A one-dimensional cluster A₃B with contact forces

The real line holds three bosons A of mass 1 and one particle B of mass 2. H = Σpᵢ²/2mᵢ + Σgᵢⱼδ(xᵢ − xⱼ) over six pairs (ħ = 1), where g(AA) = −2 and g(AB) = −1. Is A₃B stable, and where is the bottom E of its spectrum?

Decimal bounds, including those on the margin of stability, are rounded outwards (lower ones down, upper ones up). Percentages come from the printed bounds.

A pair of reduced mass μ has the cusp exp(−κ|x|), with κ = −μg: κ(AA) = 2 × 1/2 = 1 and κ(AB) = 1 × 2/3 = 2/3. So A₂ is bound at −½ × 1 × 2 = −1 and AB is bound at −½ × 2/3 × 1 = −1/3.

Hall–Post: the internal kinetic energy is the sum of the pairs' relative ones with weights (mᵢ + mⱼ)/5, and each weight divides that pair's energy. That gives E ≥ −3 × 1/(2/5) − 3 × (1/3)/(3/5) = −55/6 ≥ −9.1667.

Barta: E is at least the least Hψ/ψ of any positive ψ. The product ψ of the six cusps cancels every δ, and decays in each gap at the rate a = Σκ of the pairs spanning it. With vᵢ = −∂ᵢ ln ψ/mᵢ, the two orderings up to reflection have
ordering | a | v | Hψ/ψ = −Σ½mv² | probability
AAAB | 8/3, 10/3, 2 | −8/3, −2/3, 4/3, 1 | −32/9 − 2/9 − 8/9 − 1 = −17/3 | 4/7
AABA | 8/3, 10/3, 8/3 | −8/3, −2/3, 1/3, 8/3 | −32/9 − 2/9 − 1/9 − 32/9 = −67/9 | 3/7
The least value, in AABA, proves E ≥ −67/9 ≥ −7.4445. The probabilities go as 1/Πa, and averaging gives E ≤ −45/7 ≤ −6.4285.

The v need not be a gradient. Squaring ∂ᵢ + mᵢvᵢ proves E ≥ −max Σ½mv² whenever the separation speeds of two neighbours, before and after their exchange, add up to at least −2g: 4 for AA and 2 for AB. The optimum rounds to this, with v reversed and negated in mirror images.
ordering | v | Σ½mv²
AAAB | −2.82, −0.82, 1.18, 1.22 | 6.497
AABA | −2.59, −0.59, 0.41, 2.37 | 6.50465
In AABA, for instance, AA has 2 × 2 = 4, AB has 1 + 1 = 2 with ABAA and BA has 1.96 + 0.04 = 2 with AAAB. Hence E ≥ −6.50465.

For an upper bound, let the rate in a gap depend freely on the two groups that it separates: a = 2.6 for A–A₂B, 2.3 for B–A₃ and 3.4 for A₂–AB.
ordering | probability | v | Σ½mv² | contacts Σga
AAAB | 0.5306 | −2.6, −0.8, 1.1, 1.15 | 5.628 | −5.2 − 6.8 − 2.3 = −14.3
AABA | 0.4694 | −2.6, −0.8, 0.4, 2.6 | 7.240 | −5.2 − 3.4 − 2.6 = −11.2
The unrounded entries give E ≤ −6.4605, and sums of 3, 8 and 24 such functions, with identical particles told apart and then symmetrized, give −6.4707, −6.4785 and −6.4801 (0.67 s).

Against E ≤ −6.4801, relative gaps are 41% for Hall–Post, 15% for Barta and 0.32% for the unrounded v, whose bound is −6.5009 (5 ms). Uncertified, the optimum's multipliers (and the trial state) give probability 0.491 (0.515) to AAAB and 0.509 (0.485) to AABA, while ⟨δ⟩ is 1.50 (1.49) for AA and 1.34 (1.34) for AB.

The same bound on the fragments gives thresholds of −4 for B + A₃, at least −2.1672 for A + A₂B and −4/3 for A₂ + AB. So A₃B is stable, by at least 2.4801 and at most 2.5009, against B + A₃.